He⁺ in a hard sphere with a field gradient

In atomic units and without spin, H = ½p² − 2/r − 0.2(2z² − x² − y²) in the continuum ball r < 3, with ψ = 0 at its wall. Enclose E, the lowest level with L_z = 1 and odd parity in z. Levels are counted within that sector.

Bounds are rounded outwards (lower ones and floors down, upper ones up). Gaps come from the printed numbers.

Split off U = −0.2(2z² − x² − y²), which is at least −3.6 in the ball. The rest separates, and local energies bound its first levels:
level | orbital | at least | with U = −3.6
1 | 3d | 0.721 | −2.879
2 | 5g | 2.750 | −0.850
3 | 4d | 3.208 | −0.392
4 | 7i | 5.237 | 1.637
5 | 6g | 6.440 | 2.840

Try f = r²(3 − r)Y(2, 1), where Y(ℓ, m) are normalized spherical harmonics with Condon–Shortley signs.
  (2z² − x² − y²)Y(2, 1) = r²[(2/7)Y(2, 1) + (2√6/7)Y(4, 1)], and ⟨r²⟩ = 252/55.
With ⟨½p²⟩ = 2 and ⟨1/r⟩ = 1/2, E ≤ 2 − 1 − 72/275 ≤ 0.739, and the variance is 2.212. Temple's bound E ≥ ⟨H⟩ − variance/(ρ − ⟨H⟩) needs a floor ρ under level 2 but above ⟨H⟩, and −0.850 is too low.

To raise it, replace U by sU − 3.6(1 − s), so that every level rises with s. A floor ρ for one level then stays valid at larger s. There, each negative root of (H − ρ)v = μ(H − ρ)²v in a basis gives a floor ρ + 1/μ for one of the levels below (Lehmann). With 56 polynomials, and each s chosen beforehand from their Ritz values:
s | floor used | new floors, from level 1 | seconds, given the matrices
0.35 | 2.840 for level 5 | −1.711, 0.232, 0.823, 2.714 | 0.003
0.85 | 2.714 for level 4 | −0.119, 1.710, 2.582 | 0.002
1 | 2.582 for level 3 | 0.337, 2.148 | 0.003
With ρ = 2.148 as the floor for level 2, the single function f gives about 0.7382 − 2.212/1.410, so E ≥ −0.9. Four orthogonal functions, each normalized, do better:
function | row of H | row of H² | coefficient
r²(3 − r)Y(2, 1) | 0.7382, 0.8703, −0.6827, 0 | 2.7571, 8.8597, −2.9883, −2.1696 | 100
r²(3 − r)(r − 21/10)Y(2, 1) | 0.8703, 3.9002, −0.4235, −0.5235 | 8.8597, 37.2193, −4.9449, −9.0753 | −23
r⁴(3 − r)Y(4, 1) | −0.6827, −0.4235, 2.9671, 1.9562 | −2.9883, −4.9449, 20.7689, 49.0695 | 18
r⁴(3 − r)(r − 33/14)Y(4, 1) | 0, −0.5235, 1.9562, 8.5187 | −2.1696, −9.0753, 49.0695, 177.6964 | −5
That mixture has ⟨H⟩ ≈ 4036.5507/10878 ≈ 0.3711, ⟨H²⟩ ≈ 2263.1915/10878 ≈ 0.2081 and variance 0.0704, so 0.331 ≤ E ≤ 0.372.

Lehmann's lower bound is Temple's for the best mixture. Here it and Ritz's upper bound use polynomials in r, x, y and z that vanish at the wall, and Δ ≈ 1.81 is the distance to level 2.
degree | functions | Lehmann from 2.148 | Ritz | gap/Δ | seconds, given the matrices
3 | 1 | −0.9 | 0.8 | 0.94 | 0.004
4 | 2 | 0.30 | 0.52 | 0.12 | 0.005
5 | 4 | 0.329 | 0.390 | 0.034 | 0.005
6 | 6 | 0.337 | 0.349 | 0.0066 | 0.003
7 | 9 | 0.3378 | 0.3412 | 0.0019 | 0.004
9 | 16 | 0.337941 | 0.338025 | 4.6e-5 | 0.005
11 | 25 | 0.3379452 | 0.3379479 | 1.5e-6 | 0.004
13 | 36 | 0.337946889 | 0.337946960 | 3.9e-8 | 0.004
The first floor, −0.850, is below E itself.

The best function has ⟨2z² − x² − y²⟩ ≈ 2.95 (f has 1.31), and its largest weights are 0.9105 on Y(2, 1), 0.0869 on Y(4, 1), 0.0025 on Y(6, 1), 3.2e-5 on Y(8, 1) and 2.1e-7 on Y(10, 1) (uncertified).

Scaling the applied field:
factor | steps in s | level 2's floor before | after | lower | upper
0.1 | 1 | 2.390 | 2.706 | 0.69930 | 0.69931
0.3 | 1 | 1.670 | 2.601 | 0.64549 | 0.64550
0.7 | 2 | 0.230 | 2.350 | 0.49452 | 0.49453
1 | 3 | −0.850 | 2.148 | 0.33794 | 0.33795
1.3 | 4 | −1.930 | 1.943 | 0.13959 | 0.13960